Bound states of a network with three attractive vertices and one lead

The wires are AB, AC, AK, BD, BH, CF, DE, EH, FG, FI, GJ, IK, JL of length 1. A half-infinite lead starts at G. A continuous ψ has the energy ∫ψ′² + Σαψ(vertex)², with α = −2 at E, I and K; α = 0 at A and G; α = 2 at B, C, D, F, H, J and L. Count the levels λ = −κ² below the continuum, and bound them.

Bounds on λ and κ are rounded outwards (lower ones down, upper ones up), and for the supersolution κ coth κℓ is rounded down and κ/sinh κℓ up. Percentages and factors come from the printed bounds, and are rounded up.

For given vertex values, named after the vertices, the least energy is approached with ψ linear on the wires and nearly constant on the leads:

3A² + 5B² + 4C² + 4D² + 5F² + 2G² + 4H² + 4J² + 3L² − 2AB − 2AC − 2AK − 2BD − 2BH − 2CF − 2DE − 2EH − 2FG − 2FI − 2GJ − 2IK − 2JL
= 3(L − J/3)² + (11/3)(J − 3G/11)² + (19/11)(G − 11F/19)² + 4(C − A/4 − F/4)² + 4(D − B/4 − E/4)² − (1/4)(E + B + 4H)² + 8H² + 5(B − A/5)² + (51/20)(A − 5F/51 − 20K/51)² + (4018/969)(F − 969I/4018 − 95K/4018)² − (969/4018)(I + 1371K/323)² + (1276/323)K².

With two negative squares, there are exactly two negative levels.

Cutting every wire at its midpoint lowers all levels, and forcing ψ = 0 at a vertex's neighbours raises the lowest. Either way, each attractive vertex is left at the centre of a star, whose κ solves one equation.

vertex | cut star | pinned star
E, I, K | κ[2 tanh(κ/2)] = 2, κ ≤ 1.544 | unbound: Σ1/ℓ = 2 ≥ 2

So λ₁ ≥ −2.39. No pinned star binds, though the network does.

For given vertex values, the least energy plus κ²∫ψ² is a quadratic form. Its matrix Q has the diagonal α + κ×(leads) + Σκ coth κℓ and the off-diagonals −κ/sinh κℓ. At κ = 1.24, (κ coth κℓ, κ/sinh κℓ) is (1.466, 0.784) for ℓ = 1. Rounded down and applied to (10, 2, 3, 1, 2, 7, 2, 1, 48, 1, 50, 1), Q gives

A: 4.398×10 − 0.784×(2 + 3 + 50) = 0.86
B: 6.398×2 − 0.784×(10 + 1 + 1) = 3.388
C: 4.932×3 − 0.784×(10 + 7) = 1.468
D: 4.932×1 − 0.784×(2 + 2) = 1.796
E: 0.932×2 − 0.784×(1 + 1) = 0.296
F: 6.398×7 − 0.784×(3 + 2 + 48) = 3.234
G: 4.172×2 − 0.784×(7 + 1) = 2.072
H: 4.932×1 − 0.784×(2 + 2) = 1.796
I: 0.932×48 − 0.784×(7 + 50) = 0.048
J: 4.932×1 − 0.784×(2 + 1) = 2.58
K: 0.932×50 − 0.784×(10 + 48) = 1.128
L: 3.466×1 − 0.784×1 = 2.682

Such a positive vector with no negative row (a supersolution) makes Q positive semidefinite, so λ₁ ≥ −1.5376. In general Q has one negative pivot for each level below −κ². Take the pivots from A to L.

At κ = 1.228 they are 4.38, 6.23, 4.77, 4.82, 0.788, 6.25, 4.05, 4.00, 0.815, 4.76, 0.0022, 3.32, and at 1.227 the negative one is K's −0.0014, so −1.5080 ≤ λ₁ ≤ −1.5055.
At κ = 0.789 they are 3.60, 5.37, 4.16, 4.25, 0.207, 5.40, 3.04, 0.0030, 0.237, 4.12, −6.13, 3.00, and at 0.788 the negative ones are H's −0.024 and K's −3.0, so −0.6226 ≤ λ₂ ≤ −0.6209.

Against those upper bounds, κ² of the deepest cut stars overstates the binding energies by at most 59% and a factor of 3.9, and the supersolution, with κ set just above the numerical ground state's, overstates the first by at most 2.2%.